Is there a complete gap above band 3 of a hexagonal lattice with plane group p6?

An atom in the infinite continuum has H = −∇² + V with

V = 1.5 [cos(2x − y) + cos(x − 2y) + cos(x + y)] − [cos(3x − 2y) + cos(2x + y) + cos(x − 3y)].

The coordinates are the phases bᵢ·r of the cell's reciprocal basis, so ∇² = ∂x² + ∂x∂y + ∂y², with energies in units of ħ²b₁²/2m. Reciprocal vectors G = (h, j) have integer entries, and |G|² = h² + hj + j². Bound Δ = min E₄(k) − max E₃(k), over the whole Brillouin zone of the primitive cell.

Bounds are rounded outwards (lower ones down, upper ones up), and squared distances are rounded up. Percentages and bounds on Δ come from the printed numbers, unless marked “before rounding” or “by slope”.

Term by term V ≥ −(1.5×3 + 1×3) = −7.5, and subdividing the cell proves V ≥ v = −4.16. Treated as separate oscillators (uncertified), the wells give no gap above band 3, to the digits shown.

well at (in units of π) | per primitive cell | V | curvatures κ | quanta √(2κ) | lowest level
(0.79, 0.22) | 6 | −4.16 | 9.19, 14.1 | 4.29, 5.31 | 0.64
(0, 0) | 1 | 1.50 | 3.75, 3.75 | 2.74, 2.74 | 4.24

Symmetry and time reversal leave 1/6 of the zone, a triangle with corners Γ = (0, 0), K′ = (2/3, −1/3) and K = (1/3, 1/3), where |k|² ≤ 1/3. Plane waves up to a cutoff give upper bounds. On the rest H(k) ≥ d(G) = (|G| − |k|max)² − 4.16. If every d exceeds 0.1, subtracting Σ V|G⟩⟨G|V/(d − 0.1) over them (Schur) gives a lower matrix, whose levels below 0.1 are lower bounds at every k. Where a coarse search puts the edges, the two matrices give:

G² up to | waves | least d | E₃ at Γ | E₄ at Γ
3 | 13 | (√4 − 0.577)² − 4.16 ≈ −2.1 | ≤ 0.1320, no lower bound | ≤ 0.1800, no lower bound
4 | 19 | (√7 − 0.577)² − 4.16 ≈ 0.12 | [−121.2526, −0.1347] | [−121.2526, 0.0148]
13 | 55 | (√16 − 0.577)² − 4.16 ≈ 7.6 | [−0.3789, −0.3685] | [−0.3294, −0.3100]
27 | 97 | (√28 − 0.577)² − 4.16 ≈ 18.1 | [−0.3748, −0.3734] | [−0.31996, −0.31950]
49 | 187 | (√52 − 0.577)² − 4.16 ≈ 39.9 | [−0.3742766, −0.3742752] | [−0.3198082, −0.3198059]

With 187 waves, the symmetry points and corners show that Δ ≤ −0.3198 + 0.3743 = 0.0545:

k | levels for V = 0 | lower bands, roughly | E₃ | E₄
Γ | 0, 1 (×6) | −0.931, −0.374 | [−0.3743, −0.3742] | [−0.3199, −0.3198]
M = (1/2, 0) | 1/4 (×2), 3/4 (×2) | −0.761, −0.746 | [−0.5477, −0.5476] | [−0.1525, −0.1524]
K′ | 1/3 (×3), 4/3 (×3) | −0.707, −0.707 | [−0.6908, −0.6907] | [0.0181, 0.0182]

In between, use that H(k) − |k|² is affine in k. Cut the domain into six cells and freeze the three lowest states of each centre. Their top Ritz value is at least E₃ and convex in k, so the corners prove E₃ ≤ −0.3437:

corners | top Ritz value there
Γ, (1/6, −1/12), (1/12, 1/12) | −0.3481, −0.4298, −0.4298
(1/12, 1/12), (1/6, −1/12), (1/6, 1/6) | −0.4528, −0.3872, −0.5286
(1/6, −1/12), (1/3, −1/6), (1/6, 1/6) | −0.4429, −0.5059, −0.4402
(1/6, 1/6), (1/3, −1/6), (1/3, 1/12) | −0.5035, −0.4436, −0.5405
(1/6, 1/6), (1/3, 1/12), K | −0.5429, −0.5308, −0.6724
(1/3, −1/6), K′, K | −0.5155, −0.5629, −0.3437

For E₄, cut the domain afresh, and in each cell add to the lower matrix a large multiple of the projector on the centre's three lowest states. That has rank three, so the least eigenvalue μ is still at most E₄. For any point c, μ − |k − c|² is concave in k, so its least value at the corners bounds the whole cell. With rounded entries this gives E₄ ≥ −0.3345:

corners | μ there | c | squared distance to c | least difference
Γ, (1/12, −1/24), (1/12, 1/12) | −0.3345, −0.3008, −0.2515 | Γ | 0, 0.0053, 0.0209 | −0.3345
(1/12, −1/24), (1/6, −1/12), (1/12, 1/12) | −0.2923, −0.2498, −0.2666 | (1/12, −1/24) | 0, 0.0053, 0.0157 | −0.2923
(1/12, 1/12), (1/6, −1/12), (1/6, 1/6) | −0.2417, −0.2867, −0.1549 | (1/6, −1/12) | 0.0209, 0, 0.0625 | −0.2867
(1/6, −1/12), (1/3, −1/6), (1/6, 1/6) | −0.2485, −0.1706, −0.2206 | (0.17, −0.01) | 0.0057, 0.0257, 0.0307 | −0.2542
(1/6, 1/6), (1/3, −1/6), K | −0.1483, −0.2838, −0.0154 | (1/3, −1/6) | 0.0834, 0, 0.2500 | −0.2838
(1/3, −1/6), K′, K | −0.1630, −0.0595, −0.2170 | (0.33, 0.14) | 0.0931, 0.1781, 0.0381 | −0.2561

Conversely, E₃ ≥ −0.3742766 at Γ and E₄ ≤ −0.3198059 there too, so Δ ≤ 0.0544707. The slack is the distance to that, as a share of its size. Now bisect the worst cell repeatedly, each half keeping its parent's bound if that is better. Here the corner values and distances aren't rounded. For comparison, the last column uses only that √(E + 4.16) has slope at most 1 in k, with at least as many cells.

cells | max E₃ ≤ | min E₄ ≥ | Δ ≥ | slack | time | Δ ≥, by slope
1 + 1 | −0.2452 | −0.3595 | −0.1143 | 310% | 16 ms | −2.2496
6 + 6 | −0.3437 | −0.3345 | 0.0092 | 83% | 0.1 s | −1.0780
24 + 24 | −0.3742744 | −0.3198084 | 0.0544660 | 0.0086% | 0.7 s | −0.5160

So 0.0544660 ≤ Δ ≤ 0.0544707, and the gap is complete. Before rounding, the cutoff's uncertainty in the two levels behind the upper bound makes up 79% of this interval. Discarding the cells whose bounds rule them out puts the maximum within 0.0023 of Γ and the minimum within 0.0023 of Γ, up to symmetry.

The same proof at other depths gives:

V scaled by | max E₃ | min E₄ | Δ
0.25 | [0.7669, 0.7670] | [0.7736, 0.7738] | [0.0066, 0.0069]
0.5 | [0.4516, 0.4517] | [0.4740, 0.4741] | [0.0223, 0.0225]
0.75 | [0.0673, 0.0674] | [0.1072, 0.1073] | [0.0398, 0.0400]
1 | [−0.3742766, −0.3742744] | [−0.3198084, −0.3198059] | [0.0544660, 0.0544707]